Moment hierarchy for a compass–Heisenberg-type model on a six-coordinated trigonal net, K = (1, 1), J = −0.3

Spins 1/2 with Pauli matrices σ = (X, Y, Z) sit on an infinite six-coordinated trigonal net. Its 3D cell has six sites (A1 to A6), and A6(0,−1,1) is A6 shifted by (0,−1,1) cells. Each cell's 18 bonds form two symmetry classes:
class 1, K₁ = 1: x-bonds A1–A4, A1–A6(0,−1,1), A2–A3(0,−1,1), A2–A5(1,0,0), A3–A5, A4–A6(1,0,0); y-bonds A1–A4(−1,−1,0), A1–A6, A2–A3, A2–A5(0,0,1), A3–A5(1,1,0), A4–A6(0,0,1) (making separate nets)
class 2, K₂ = 1: z-bonds A1–A2, A1–A5, A2–A4(0,−1,0), A3–A4, A3–A6, A5–A6(0,−1,0) (making hexagons)
H = Σ K σᵞᵢσᵞⱼ + J Σ σᵢ·σⱼ counts each bond once, with J = −0.3. Here γ is the bond's own axis. Bound the ground-state energy per site, e.

Bounds and proved ranges are rounded outwards (lower ends down, upper ends up). Gaps and percentages come from the printed numbers.

Let k₁, k₂ be the means of ⟨σᵞσᵞ⟩ over each class and c₁, c₂ those of ⟨σ·σ⟩ over each class. Then e = 2k₁ + k₂ − 0.6 c₁ − 0.3 c₂. A symmetry that permutes the bonds' axes permutes X, Y and Z with them, by a rotation that includes time reversal if the permutation is odd. One bond is diagonal in Bell states, with levels −0.1, −1.3, 0.7, 0.7. Term by term, e ≥ −3 × 1.3 = −3.9000.

Any state bounds e from above. These repeat a unit along the given cell vectors, perhaps with commuting or disjoint gates on top, so that interval arithmetic can evaluate them on the infinite lattice.
optimized unit | repeated by | e ≤
six unentangled spins | (1,0,0) (0,1,0) (0,0,1) | −1.3 + 10⁻⁶
six spins with 18 commuting gates exp(−iθSᶻSᶻ), one a bond, in local axes | (1,0,0) (0,1,0) (0,0,1) | −1.5016
one 12-site cluster | (1,1,0) (1,0,−1) (0,1,−1) | −1.4243
one 16-site and one 8-site cluster joined by six 4-site gates | (1,2,−2) (1,0,0) (0,1,1) | −1.4856

The matrix ⟨P†Q⟩ over any list of operators is positive semidefinite in every state. A ground state averaged over symmetries keeps its energy, so entries can be equated under translations and 12 point operations, and many vanish or coincide by spin symmetries and time reversal. Optimizing over the remaining entries, or moments, is a semidefinite program, whose dual certificate is verified in interval arithmetic. The list is centred on A1, with 1 included, and reach is the sum of an operator's sites' distances from the centre, in bonds. For example, with A1, A4, A6, A2 as sites 0 to 3, the matrix's real part includes
P \ Q | X₀ | X₁ | X₂ | iZ₀Y₂ | iZ₀Y₃
X₀ | 1 | k₁ | ⟨X₀X₂⟩ | k₁ | ⟨Y₀Y₃⟩
X₁ | k₁ | 1 | ⟨X₁X₂⟩ | 0 | 0
X₂ | ⟨X₀X₂⟩ | ⟨X₁X₂⟩ | 1 | −⟨Z₀Z₂⟩ | 0
iZ₀Y₂ | k₁ | 0 | −⟨Z₀Z₂⟩ | 1 | ⟨Y₂Y₃⟩
iZ₀Y₃ | ⟨Y₀Y₃⟩ | 0 | 0 | ⟨Y₂Y₃⟩ | 1

rung | operators added (how many) | moments | e ≥ | relative gap to −1.5016 | uncertified k₁, k₂, c₁, c₂ | seconds
1 | X, Y, Z to reach 1 (21); H's own bond strings to reach 1 (18) | 25 | −1.8209 | 21% | −0.43, −0.64, 0.53, −0.02 | <0.1
2 | X, Y, Z to reach 4 (516) | 1072 | −1.8209 | 21% | −0.43, −0.64, 0.53, −0.02 | 2
3 | other Pauli strings on bonds to reach 1 (36) | 1072 | −1.5915 | 6.0% | −0.25, −0.77, 0.74, −0.44 | 2
4 | other Pauli strings on bonds to reach 3 (216) | 2739 | −1.5878 | 5.7% | −0.25, −0.78, 0.75, −0.46 | 9

Starting from rung 3's −1.5915, each group of operators is either dropped or extended by one shell, and the extensions' gains were used to choose rung 4:
operators | e ≥ if dropped | next reach (how many) | moments | e ≥ if extended
X, Y, Z | −1.8209 | not run | – | –
H's own bond strings | −1.5915 | 3 (108) | 2331 | −1.5915
other Pauli strings on bonds | −1.8209 | 3 (216) | 2739 | −1.5878
Of the extensions that were run, that of other Pauli strings on bonds gains most, 0.0037 or 4.1% of that rung's gap.

Rung 4 raises the −3.9000 found by hand to −1.5878, with a separate certificate that isn't printed. So −1.5878 ≤ e ≤ −1.5016, which is 0.2016 to 0.2878 below the unentangled state's −1.3. Minimizing and maximizing a mean under rung 3 and e ≤ −1.5016 bounds it too.
symmetry-averaged mean | rung 4, uncertified | best trial state | proved range
k₁ | −0.246 | −0.187 | −0.436 to −0.092
k₂ | −0.781 | −0.851 | −0.959 to −0.425
c₁ | 0.753 | 0.886 | not run
c₂ | −0.455 | −0.851 | −0.961 to 0.169

At other values of J, rung 3 and a state with commuting gates, its repeating unit and angles chosen afresh for each row, give these bounds, beside the rung's uncertified means:
J | e ≥ | e ≤ | relative gap | k₁ | k₂ | c₁ | c₂
−0.9 | −2.3431 | −2.2543 | 3.9% | −0.14 | −0.77 | 0.83 | −0.22
−0.7 | −2.0690 | −2.0092 | 3.0% | −0.18 | −0.80 | 0.82 | −0.33
−0.5 | −1.8177 | −1.7696 | 2.7% | −0.21 | −0.80 | 0.80 | −0.40
−0.1 | −1.4165 | −1.3243 | 7.0% | −0.36 | −0.65 | 0.46 | −0.37
0.1 | −1.7166 | −1.5692 | 9.4% | −0.46 | −0.45 | −1.15 | −1.17
0.5 | −3.2005 | −2.9665 | 7.9% | −0.44 | −0.44 | −1.25 | −1.27